Using the spin of an open shell in a 2-RDM bound: 5 electrons in 6 orbitals of the radical cation of methyl isocyanide with its C1–N–C3 angle at 180°

C₂H₃N⁺, the radical cation of methyl isocyanide (SMILES C[N+]#[C-], with its heavy atoms numbered from the left), with its C1–N–C3 angle set to 180°. Its heavy atoms lie in the xy plane. Bond lengths in Å: C1–N 1.36; N–C3 1.14. We keep 5 electrons in 6 localized ROHF/6-31G orbitals of the doublet, and freeze the other 16. Filled in the mean field: 1 = σ(C1–N), 2 = πz(N–C3). Half filled: 3 = sp(C3). Empty: 4 = πz*(N–C3), 5 = π*(N–C3), 6 = σ*(C1–N).

H = Σ h_pq E_pq + ½ Σ (pq|rs)(E_pq E_rs − δ_qr E_ps), where E_pq = a_p†a_q + b_p†b_q, and a and b annihilate up and down electrons. Our bounds are for this finite model, defined by these rounded integrals, with h_pq = h_qp, (pq|rs) = (qp|rs) = (rs|pq) and all others zero. All energies are in millihartree.
h11 = −3280, h22 = −2763, h33 = −2325, h44 = −2279, h55 = −2344, h66 = −1856, h13 = −19, h15 = 1, h16 = 342, h24 = −263, h35 = −2, h36 = 30
(11|11) = 791, (11|22) = 494, (11|33) = 270, (11|44) = 450, (11|55) = 450, (11|66) = 680, (22|22) = 557, (22|33) = 419, (22|44) = 530, (22|55) = 491, (22|66) = 416, (33|33) = 704, (33|44) = 496, (33|55) = 496, (33|66) = 236, (44|44) = 547, (44|55) = 504, (44|66) = 384, (55|55) = 547, (55|66) = 384, (66|66) = 682
(12|12) = 40, (13|13) = 5, (14|14) = 36, (15|15) = 36, (16|16) = 155, (23|23) = 25, (24|24) = 158, (25|25) = 15, (26|26) = 16, (34|34) = 58, (35|35) = 59, (36|36) = 3, (45|45) = 22, (46|46) = 18, (56|56) = 18
(11|13) = 38, (11|15) = −1, (11|16) = −94, (11|24) = 168, (11|35) = 1, (11|56) = −1, (22|13) = 2, (22|16) = −113, (22|24) = 66, (22|36) = −14, (33|13) = −27, (33|16) = −45, (33|24) = −121, (33|35) = −1, (33|36) = −22, (44|13) = −6, (44|16) = −101, (44|24) = 7, (44|36) = −16, (55|13) = −6, (55|16) = −101, (55|24) = 9, (55|36) = −16, (66|13) = 35, (66|16) = −3, (66|24) = 135, (66|35) = 1, (66|36) = 8, (66|56) = −1
(12|14) = 35, (12|23) = −5, (12|26) = −22, (12|34) = −1, (12|46) = −25, (13|24) = 18, (13|36) = 1, (14|23) = 3, (14|26) = −21, (14|34) = −14, (14|46) = −24, (15|35) = −14, (15|56) = −24, (16|24) = −58, (16|36) = 16, (23|26) = 1, (23|34) = −34, (23|46) = 1, (24|35) = 1, (24|36) = 2, (25|45) = −1, (26|34) = 3, (26|46) = 16, (34|46) = 4, (35|56) = 4

How cheaply can we narrow the window on the energy E of the lowest doublet, and how much comes from its spin alone? The variational 2-RDM (two-electron reduced density matrix) lower bound, or bootstrap, is a semidefinite program. Its unknowns are the one- and two-body moments (expectation values), and it minimizes ⟨H⟩ under conditions that the true state meets. The moments that it finds, the minimizer, need not be those of any state. They can be taken real, and averaged over spin rotations and the changes of orbitals' signs that leave H unchanged. For an open shell, averaging over rotations makes the program smaller but the bound weaker. We start with the sum rules ⟨N⟩ = 5, ⟨E_pq N⟩ = 5⟨E_pq⟩ and ⟨S²⟩ = ¾, and with ⟨O†O⟩ ≥ 0 for every O that removes two electrons (the P condition), adds two (Q) or moves one (G). Our plan from the start is to take the state with Sz = S in place of the average over rotations. In the first step we compare that with some cheap conditions, and then we set a target for the gap. At each later step we try further conditions, going on to larger ones, up to a limit, if none gains much. We shortlist them by their results, and from that list keep the cheapest that meets the target, or else the cheapest that gains at least nine tenths as much as the best.

For orbital 1, say, α1 = a1†a1, β1 = b1†b1, α1′ = 1 − α1, n1 = E11, m1 = 2 − n1, q1 = n1 − 1, S1 is its spin, and z1, s1 and d1 project on zero, single and double occupation. A configuration lists the number of electrons in each orbital. The upper bound comes from a trial state, here the lowest doublet eigenvector, at −9868.280. Its main configurations, with their weights rounded down, are 221000 94.8%, 201200 2.7%, 211100 1.5%, 021002 0.37%, 111101 0.25%, 112100 0.02%. Numbers are computed in floating point unless they are called proved. Proved bounds are rounded outwards. Unproved energies and gains can be off by 1 in their last digit, as we round them so that they add up. Working uses the printed numbers, an expectation value given without working uses the unrounded moments, and a 0 may be a small number rounded.

Step 1. P, Q and G give −9876.909, which leaves a gap of 8.629. We show a few of the moments, rounded, in units of 10⁻⁴. We mostly pick ones that differ a lot from the trial state's, or that a test below depends on.
moment | meaning | trial state | minimizer
m2 | holes in πz(N–C3) | 748 | 931
q3 | excess electrons in sp(C3) | 0 | 78
z1 | σ(C1–N) empty | 45 | 68
z2 | πz(N–C3) empty | 281 | 346
m2n4 | holes in πz(N–C3) times electrons in πz*(N–C3) | 1302 | 1579
E42 | an electron from πz(N–C3) to πz*(N–C3) | −303 | −292
E43² | a pair from sp(C3) to πz*(N–C3) | −2 | −121
Against the trial state, the minimizer changes the terms of H that move no electrons by +10.14. Among the others, it saves most on moving an electron from πz(N–C3) to πz*(N–C3) (−4.79), then a pair from πz(N–C3) to πz*(N–C3) (−3.52), then two electrons from σ(C1–N) and πz(N–C3) to πz*(N–C3) and σ*(C1–N) (−2.93).

To find the numbered tests, we scan thousands of simple inequalities and equations at the minimizer, and pick a few that it breaks, favouring short ones with a large estimated gain. For contrast, we sometimes add one that it meets.

(1) An orbital that is empty or doubly occupied acts as a spin ½ (Anderson's pseudospin), which adding a pair flips. W = ¼[(n3 − 1)(n4 − 1) + (E34² + E43²)] is a product of the pseudospins of sp(C3) and πz*(N–C3). It is ¼ or −¾ if neither is singly occupied, and otherwise 0. So W ≥ −¾(1 − s3).
⟨¾(1 − s3) + W⟩ = ⟨¾ − ¼ q3 − ¾ s3 + ¼ q3n4 + ½ E43²⟩ = 7500 − ¼(78) − ¾(9918) + ¼(−72) + ½(−121) = −36.5, which is impossible. The trial state gives 4.3.

(2) X = m2 − n4, or 2 less the electrons in πz(N–C3) and πz*(N–C3), takes integer values, so X² ≥ X.
⟨X⟩ = ⟨m2 − n4⟩ = 931 − 823 = 108
⟨X²⟩ = ⟨m2 + n4 + 2 z2 + 2 d4 − 2 m2n4⟩ = 931 + 823 + 2(346) + 2(377) − 2(1579) = 42
⟨½X(X − 1)⟩ = ½(42) − ½(108) = −33, which is impossible. The trial state gives 11.9.

(3) The spin of σ(C1–N) can't pair fully with πz(N–C3) and σ*(C1–N) at once. They have spin j ≤ 1, and its product with a spin ½ is at least −(j + 1)/2. So S1·(S2 + S6) ≥ −s1.
⟨s1 + S1·S2 + S1·S6⟩ = 16 + (−25) + (−11) = −20, which is impossible. The trial state gives 8.2. Mixing in 20/28.2 ≈ 71% of the trial state would repair it, so alone it can close at most that much of the gap.

Erdahl's T1 condition is ⟨O†O + OO†⟩ ≥ 0 for any sum O of products of three annihilators. The three-body terms cancel. T2 is like T1, but for products of a creator followed by two annihilators. Braces limit O to some orbitals. Three sets in braces give the orbitals for each of O's three factors. We can ask that a few orbitals have a positive reduced density matrix, with only the electron numbers and spins that the other orbitals can complete. Its higher moments are new unknowns, shared with any other condition on those orbitals.
A condition's cost is its number of Lagrange multipliers: one for an equation or inequality, and r(r + 1)/2 for each spin block with r rows, which makes 2034 for P, Q and G. Its least eigenvalue is that of its matrix at the current minimizer, in the moments' units, with a row for each distinct product of operators. Its gain is the rise in the bound when we add it and solve again. A density matrix has a row for each allowed state. Higher moments are chosen to make the least eigenvalue as large as possible, even where kept conditions share them.
Instead of averaging over rotations, we can take the member |ψ⟩ of the multiplet with Sz = S. Its up and down moments are then separate unknowns, the sum rules say that N↑ − 3, N↓ − 2 and S₊ = Σ a_p†b_p annihilate it, and each block has one change in Sz instead of one spin.
To search for good orbitals for a type of condition, we estimate the gains of many choices, solve with up to three of the most promising, and list the best. Other candidates may just take the orbitals of a numbered test. In all we solve with 13 conditions, and list 9.
condition | cost | least eigenvalue | gain
(1) alone | 1 | – | 0.187
(3) alone | 1 | – | 0.187
density matrix of {2,4} | 15 | −8.4 | 0.258
density matrix of {3,4} | 15 | −8.4 | 0.328
(2) for every choice of orbitals | 15 | – | 0.197
T1 on {2,3,4} | 37 | −143 | 2.357
T2 on {1,2,4}†{3,4}{1,2,3} | 681 | −178 | 3.919
density matrix of {1,2,3,4} | 846 | −4.5 | 5.301
P, Q and G for Sz = S | 5772 | – | 5.649
Taking Sz = S gains most in this table, but we put a low cap on the others' cost. Adding all of T1 instead would gain 6.470 at a cost of 2695. As planned, we take Sz = S from now on, and the gap falls to 2.980. We set a target of 0.2.

Step 2. The unit is now 10⁻⁵.
moment | meaning | trial state | minimizer
z1 | σ(C1–N) empty | 448 | 602
n4n6 | electrons in πz*(N–C3) times electrons in σ*(C1–N) | 324 | 863
α2 − β2 | spin density of πz(N–C3) | 637 | 849
α3 − β3 | spin density of sp(C3) | 97900 | 97620
E61² | a pair from σ(C1–N) to σ*(C1–N) | −12585 | −14026

(4) Let T = S1 + S2 + S5, the spin of σ(C1–N), πz(N–C3) and π*(N–C3), and X = s2 − s1 − s5. If just 2 is singly occupied, X = 1 and a spin is left over, so T² ≥ ¾. Otherwise X ≤ 0. So T² ≥ ¾X.
⟨T² − ¾X⟩ = ⟨(3/2) s1 + (3/2) s5 + 2 S1·S2 + 2 S1·S5 + 2 S2·S5⟩ = (3/2)(173) + (3/2)(8) + 2(−98) + 2(10) + 2(−17) = 61.5, so it holds. The trial state gives 171.

(5) In a doublet, the spins of πz(N–C3) and sp(C3) are correlated equally along every axis, since S2·S3 − 3 S2z S3z has spin 2, which can't couple ½ to ½.
⟨S2·S3 − 3 S2z S3z⟩ = ⟨½ α2′α3 − ½ β2′α3 − ½ α2′β3 − a2†b3†b2a3 + ½ β2′β3⟩ = ½(3471) − ½(3276) − ½(25) − 782 + ½(1180) = −107, which is impossible.

(6) The spin of πz*(N–C3) can couple to σ(C1–N) only while that holds one electron, and S1·S4 is −¾ in a singlet and ¼ in a triplet. So S1·S4 ≤ ¼ s1.
⟨¼ s1 − S1·S4⟩ = ¼(173) − 97 ≈ −54, which is impossible. The trial state gives 27.1.

T2′ extends T2 by letting each of its two squares add its own single annihilators, on any of the same orbitals, to O. Spin-resolved P, Q and G count only the part of O|ψ⟩ whose spin equals its Sz = M ≥ 0. With O′ = [S₊, O] and O″ = [S₊, O′], its squared norm is ⟨O†O⟩ − ⟨O′†O′⟩/(2M + 2) + ⟨O″†O″⟩/(2(2M + 2)(2M + 3)). The quadrupole sum rules say that all two-body operators of spin 2 have zero expectation in a doublet.
We solve with 15 conditions, and list 10.
condition | cost | least eigenvalue | gain
(6) for every choice of orbitals | 30 | – | 0.147
T2 on {1,3} | 116 | −156 | 0.092
quadrupole sum rules | 120 | – | 0.289
T1 on {1,6}{1,6}{2,4,6} | 162 | −179 | 0.772
T2′ on {1,4} | 216 | −130 | 0.098
T2 on {1,2,4}†{1}{1,4,6} | 504 | −152 | 0.491
T1 on {1,2,4,6} | 620 | −179 | 1.178
spin-resolved Q | 786 | −30 | 0.031
spin-resolved P | 786 | −11 | 0.017
spin-resolved G | 3294 | −162 | 0.470
We keep T1 on {1,2,4,6}, and the gap falls to 1.802.

Step 3. The unit is now 10⁻⁴.
moment | meaning | trial state | minimizer
n5 | electrons in π*(N–C3) | 12 | 40
n4n6 | electrons in πz*(N–C3) times electrons in σ*(C1–N) | 32 | 60
α2 − β2 | spin density of πz(N–C3) | 64 | 75
α3 − β3 | spin density of sp(C3) | 9790 | 9774
E61E42 | electrons from σ(C1–N) to σ*(C1–N) and from πz(N–C3) to πz*(N–C3) | 751 | 833

(7) In a doublet, the spins of πz(N–C3) and πz*(N–C3) are correlated equally along every axis, since 3 S2z S4z − S2·S4 has spin 2, which can't couple ½ to ½.
⟨3 S2z S4z − S2·S4⟩ = ⟨−½ α2′α4 + ½ β2′α4 + ½ α2′β4 + a2†b4†b2a4 − ½ β2′β4⟩ = −½(344) + ½(383) + ½(283) + (−16) − ½(305) = −7.5, which is impossible.

(8) X = α2′ + β3 + β6 − α4 takes integer values, so X(X − 1) ≥ 0.
⟨½X(X − 1)⟩ = ⟨α4 + α2′β3 − α2′α4 + α2′β6 − β3α4 + β3β6 − α4β6⟩ = 446 + 9 − 344 + 11 − 108 + 0 − 21 = −7, which is impossible. The trial state gives 3.7. So alone it can close at most 7/10.7 ≈ 65% of the gap.

We solve with 20 conditions, and list 12. From a long list like this one we also drop some at random, but never the best of all.
condition | cost | least eigenvalue | gain
(8) alone | 1 | – | 0.023
T2 on {1,3} | 116 | −8.8 | 0.030
quadrupole sum rules | 120 | – | 0.182
T1 on {1,6}{1,6}{2,4,6} | 162 | 0 | 0.000
T2′ on {1,3} | 216 | −8.8 | 0.030
density matrix of {1,4,6} | 218 | – | 0.279
T1 on {1,4,5,6} | 620 | −7.7 | 0.342
spin-resolved P | 786 | −4.8 | 0.020
spin-resolved Q | 786 | −3.2 | 0.030
T2 on {1,2,3,4}†{6}{1,2,4,6} | 1796 | −9.6 | 0.376
T1 on {1,2,6}{1,2,3,6}{1,2,4,6} | 1916 | −11 | 0.489
spin-resolved G | 3294 | −22 | 0.223
The last addition has cut the gain of T1 on {1,6}{1,6}{2,4,6} from 0.772 to 0.000. We keep T1 on {1,2,6}{1,2,3,6}{1,2,4,6}, and the gap falls to 1.313.

Step 4. The unit is now 10⁻⁵.
moment | meaning | trial state | minimizer
n5 | electrons in π*(N–C3) | 115 | 364
m1n6 | holes in σ(C1–N) times electrons in σ*(C1–N) | 1872 | 2020
α2 − β2 | spin density of πz(N–C3) | 637 | 703
α3 − β3 | spin density of sp(C3) | 97900 | 97822
S4·S6 | spin correlation of πz*(N–C3) and σ*(C1–N) | −158 | −192
Against the trial state, the minimizer changes the terms of H that move no electrons by +1.78. Among the others, it saves most on moving a pair from σ(C1–N) to π*(N–C3) (−0.94), then two electrons from σ(C1–N) and πz(N–C3) to πz*(N–C3) and σ*(C1–N) (−0.91), then an electron from πz(N–C3) to πz*(N–C3) (−0.32).

(9) W = S4·S6 − S2·S6 vanishes unless σ*(C1–N) has an unpaired electron. If only orbital 4 has one too, W ≥ −¾, and if only 2 has, W ≥ −¼. If both have, W is 0 in the quartet and ±½√3 in the doublets. So, rounding down, W ≥ −⅞ s6.
⟨⅞ s6 + S4·S6 − S2·S6⟩ = ⅞(256) + (−192) − 64 = −32, which is impossible. The trial state gives 14.

(10) This tests the amplitude for moving a pair from π*(N–C3) to σ*(C1–N) with the T1 operators u = a1a6b6, v = a1a5b5 and w = a2a4b6, writing (u,v) for ⟨u†v + vu†⟩.
(u,u) = ⟨α1α6β6 + α1′α6′β6′⟩ = ⟨α1′ − α1′α6 − α1′β6 + α6β6⟩ = 635 − 535 − 488 + 421 = 33
(v,v) = ⟨α1α5β5 + α1′α5′β5′⟩ = ⟨α1′ − α1′α5 − α1′β5 + α5β5⟩ = 635 − 120 − 149 + 164 = 530
(w,w) = ⟨α2α4β6 + α2′α4′β6′⟩ = ⟨α2′ − α2′α4 − α2′β6 + α4β6⟩ = 3514 − 3430 − 130 + 193 = 147
(u,v) = ⟨a6†b6†b5a5⟩ = 171
(u,w) = ⟨a1†a6†a4a2⟩ = 30
(v,w) = 0
For O = 4u − v − w, (O,O) = 16(33) + 530 + 147 − 8(171) − 8(30) + 2(0) = −403, which is impossible. The trial state gives 512. So alone it can close at most 403/915 ≈ 44% of the gap.

We solve with 25 conditions, and list 12.
condition | cost | least eigenvalue | gain
(10) alone | 1 | – | 0.029
(10) with any coefficients | 6 | −25 | 0.033
(9) for every choice of orbitals | 120 | – | 0.034
quadrupole sum rules | 120 | – | 0.087
density matrix of {2,4,6} | 218 | – | 0.057
spin-resolved P | 786 | −17 | 0.036
spin-resolved Q | 786 | −12 | 0.006
T2 on {1,3,6}†{1,6}{2,4} | 1488 | −56 | 0.340
T1 on {1,4,6}{1,5,6}{2,5,6} | 1750 | −58 | 0.259
T1 on {1,2,4,5,6} | 2660 | −70 | 0.374
spin-resolved G | 3294 | −64 | 0.109
T2 on {1,2,4,6}†{2,6}{1,2,4} | 4580 | −57 | 0.274
We keep T2 on {1,3,6}†{1,6}{2,4}, and the gap falls to 0.973.

Step 5. The unit is now 10⁻⁴.
moment | meaning | trial state | minimizer
d5 | π*(N–C3) doubly occupied | 6 | 13
n5 | electrons in π*(N–C3) | 12 | 27
m2n4 | holes in πz(N–C3) times electrons in πz*(N–C3) | 1302 | 1313
α2 − β2 | spin density of πz(N–C3) | 64 | 69
α3 − β3 | spin density of sp(C3) | 9790 | 9782

(11) This tests the amplitude for moving a pair from πz*(N–C3) to π*(N–C3) with the T1 operators u = a2a4b4, v = a3b3a4, w = a1a4b6 and x = a2a5b5.
(u,u) = ⟨α2α4β4 + α2′α4′β4′⟩ = ⟨α2′ − α2′α4 − α2′β4 + α4β4⟩ = 348 − 341 − 284 + 282 = 5
(v,v) = ⟨α3β3α4 + α3′β3′α4′⟩ = ⟨1 − α3 − β3 − α4 + α3β3 + α3α4 + β3α4⟩ = 10000 − 9892 − 110 − 448 + 4 + 341 + 106 = 1
(w,w) = ⟨α1α4β6 + α1′α4′β6′⟩ = ⟨α1′ − α1′α4 − α1′β6 + α4β6⟩ = 61 − 11 − 47 + 17 = 20
(x,x) = ⟨α2α5β5 + α2′α5′β5′⟩ = ⟨α2′ − α2′α5 − α2′β5 + α5β5⟩ = 348 − 8 − 4 + 13 = 349
(u,v) = ⟨−a2†b4†b3a3⟩ = −4
(u,w) = ⟨a1†b6†b4a2⟩ = 6
(u,x) = ⟨a5†b5†b4a4⟩ = 36
(v,w) = ⟨−a1†b6†b3a3⟩ = 0
(v,x) = 0
(w,x) = 0
For O = 9u + 7v − 3w − x, (O,O) = 81(5) + 49(1) + 9(20) + 349 + 126(−4) − 54(6) − 18(36) − 42(0) − 14(0) + 6(0) = −493, which is impossible. The trial state gives 197. So alone it can close at most 493/690 ≈ 71% of the gap.

(12) X = α2′ + β5 − α5 takes integer values, so X(X − 1) ≥ 0.
⟨½X(X − 1)⟩ = ⟨α5 − α2′α5 + α2′β5 − α5β5⟩ = 14.4 − 8.3 + 4.4 − 12.9 = −2.4, which is impossible. The trial state gives 0.01.

We solve with 18 conditions, and list 12.
condition | cost | least eigenvalue | gain
(12) alone | 1 | – | 0.007
(11) alone | 1 | – | 0.020
(11) with any coefficients | 10 | −3.6 | 0.021
density matrix of {2,5} | 26 | – | 0.008
quadrupole sum rules | 120 | – | 0.044
spin-resolved Q | 786 | −1.3 | 0.006
spin-resolved P | 786 | −1.5 | 0.021
T1 on {1,2,4,5,6} | 2660 | −5.1 | 0.223
spin-resolved G | 3294 | −5.6 | 0.050
all of T1 | 8610 | −6.4 | 0.441
T2′ on {1,2,4,6} | 9912 | −7.4 | 0.153
T2′ on {1,4,5,6} | 9912 | −3.3 | 0.155
We keep all of T1, and the gap falls to 0.532.

Step 6. The unit is now 10⁻⁵.
moment | meaning | trial state | minimizer
n5 | electrons in π*(N–C3) | 115 | 196
m2n5 | holes in πz(N–C3) times electrons in π*(N–C3) | 69 | 210
α2 − β2 | spin density of πz(N–C3) | 637 | 686
α3 − β3 | spin density of sp(C3) | 97900 | 97820
E61E42 | electrons from σ(C1–N) to σ*(C1–N) and from πz(N–C3) to πz*(N–C3) | 7507 | 7757

(13) O = 2 a5b6 + b5a6 leads to M = ½, and has O′ = 3 b6b5 and O″ = 0.
⟨O†O⟩ = ⟨β5α6 + 4 α5β6 − 4 a5†b6†b5a6⟩ = 17 + 4(9) − 4(−2) = 61
⟨O′†O′⟩ = ⟨9 β5β6⟩ = 9(32) = 288
So the part with that spin has a squared norm proportional to 3⟨O†O⟩ − ⟨O′†O′⟩ = 3(61) − 288 = −105, which is impossible. The trial state gives 0.8.

We solve with 10 conditions, and list 9.
condition | cost | least eigenvalue | gain
(13) alone | 1 | – | 0.001
quadrupole sum rules | 120 | – | 0.021
density matrix of {1,5,6} | 218 | – | 0.018
spin-resolved P | 786 | −9.6 | 0.006
spin-resolved Q | 786 | −5.4 | 0.002
T1 on {1,2,4,5,6} | 2660 | 0.35 | 0.000
spin-resolved G | 3294 | −19 | 0.042
T2′ on {1,2,3,4} | 9912 | −31 | 0.085
T2 on {1,2,3,4,6}†{1,3,4,6}{2,3,4,6} | 29940 | −45 | 0.354
We keep T2 on {1,2,3,4,6}†{1,3,4,6}{2,3,4,6}, and the gap falls to 0.178.

That meets the target. All three spin-resolved conditions and the quadrupole sum rules, in place of our additions, would leave 2.307. Leaving out each addition in turn would lose 0.000, 0.000, 0.000, 0.091 and 0.354. So T1 on {1,2,6}{1,2,3,6}{1,2,4,6}, the costliest that the target can spare, could now be dropped, which would save 1916 and leave a gap of 0.178. For comparison, P, Q and G for Sz = S would leave 0.639 with all of T1 at a cost of 8610, or 0.025 with all of T2′ at a cost of 109632.

For the conditions that we kept, the Lagrange multipliers write H as a constant plus terms with nonnegative expectation values (a sum-of-squares certificate, too long to print). Rounding them and the trial state, checking in exact arithmetic and rounding the result outwards proves −9868.459 ≤ E ≤ −9868.280.
Evaluating the certificate in the trial state shows where the remaining gap is, rounded so as to add up: 0.012 in P, 0.015 in Q, 0.040 in G, 0.044 in all of T1 and 0.067 in T2 on {1,2,3,4,6}†{1,3,4,6}{2,3,4,6}. The other conditions have under 0.001 each.